A Delsarte–Yudin test of a cyclic code of length 14 and dimension 5 over GF(2) as a ground state of exp(−2r)/r on S¹³

N = 32 classical particles lie on the unit sphere in ℝ¹⁴, and r is the chord between two. The energy E sums exp(−2r)/r over all 496 pairs, and E₀ is its minimum. The candidate is the sequences of length 14 over GF(2) that obey the linear recurrence with characteristic polynomial z⁵ + z⁴ + z³ + 1, with each symbol replaced by ±1 and the whole vector normalized.

Bounds are rounded outwards (lower ones down, upper ones up). Unlike other decimals, differences from a bound (also as percentages) use its printed value, and shares of the slack are rounded so that they add up.

Words that differ in w places have the inner product 1 − (1/7)w. The code is linear, and listing it gives each word's partners as 7 at w = 6, 16 at w = 7, 7 at w = 8, 1 at w = 14.

Write exp(−2r)/r as f(t), with t = x·y = 1 − r²/2. The zonal polynomials of S¹³ are P₁ = t, P₂ = (14t² − 1)/13, P₃ = (16t³ − 3t)/13, P₄ = (96t⁴ − 32t² + 1)/65, … Decimals are calculated from unrounded values, and then rounded.
t | partners n | f | P₂ | P₃ | P₄
−1 | 1 | 0.00915782 | 1 | −1 | 1
−1/7 | 7 | 0.0321593 | −5/91 | 131/4459 | 929/156065
0 | 16 | 0.0417941 | −1/13 | 0 | 1/65
1/7 | 7 | 0.0556812 | −5/91 | −131/4459 | 929/156065
So E/N = ½ Σ n f = 0.646373. The candidate's structure factors S_k = 1 + Σ n P_k are S₁ = 0, S₂ = 0, S₃ = 0, S₄ = 51936/22295, so it's a 3-design. Any configuration's S_k are sums of squares, and for h = Σ c_k P_k,
2E/N = 32c₀ − h(1) + Σ n (f − h) + Σ_(k≥1) c_k S_k.
A bound needs h ≤ f and c₁, c₂, … ≥ 0.

Interpolating f at its own −1, −1/7, −1/7, 0, 0, 1/7, 1/7 gives Newton coefficients 0.00915782, 0.026835, 0.0347403, 0.0410794, 0.0435754, 0.0513598, 0.0590424, and h = 0.050848 + 0.107089 P₁ + 0.13752 P₂ + 0.138831 P₃ + 0.106367 P₄ + 0.06437 P₅ + 0.0247128 P₆. It proves E₀/N ≥ 0.4986, and misses the candidate by (c₄S₄ + c₆S₆)/2 ≈ 0.148.

In an ideal 3-design, the 31 partners would have Σt = −1, Σt² = 9/7, Σt³ = −1. Gauss quadrature puts them at the roots of 119t² + 91t − 2, that is at −0.7861, 0.0214, with weights 2.06, 28.94. Let h touch f nearby. The divided differences of f at −4/5, −4/5, 0, 0 are
order 0: 0.0118527, 0.0118527, 0.0417941, 0.0417941
order 1: 0.0157863, 0.0374267, 0.0800028
order 2: 0.0270506, 0.0532201
order 3: 0.0327118
Newton's products expand as
t + 4/5 = 4/5 + P₁
(t + 4/5)² = 249/350 + (8/5) P₁ + (13/14) P₂
(t + 4/5)²t = 4/35 + (331/400) P₁ + (52/35) P₂ + (13/16) P₃
So h = 0.0474648 + 0.0861363 P₁ + 0.0737189 P₂ + 0.0265784 P₃. The slack f − h = (t + 4/5)²t² f⁽⁴⁾(ξ)/24 is nonnegative, like every derivative of f. Hence E₀/N ≥ (32c₀ − h(1))/2 ≈ (32 × 0.0474648 − 0.233898)/2, and
0.64248 ≤ E₀/N ≤ 0.64638.

These bounds differ by 0.00390, which is 2.6% of the 0.148 saved over random positions. Of the slack, 8.9% comes from t = −1, 24.2% from t = −1/7 and 66.9% from t = 1/7. The candidate is not a ground state: numerical descent reaches a verified E/N ≤ 0.64628, which is below the candidate's E/N by 9.3×10⁻⁵, or 2.4% of the gap. So 0.64248 ≤ E₀/N ≤ 0.64628.

Lower degrees give 0.609 (degree 1, contacts at −0.032) and 0.6383 (degree 2, contacts at −1, 0.01).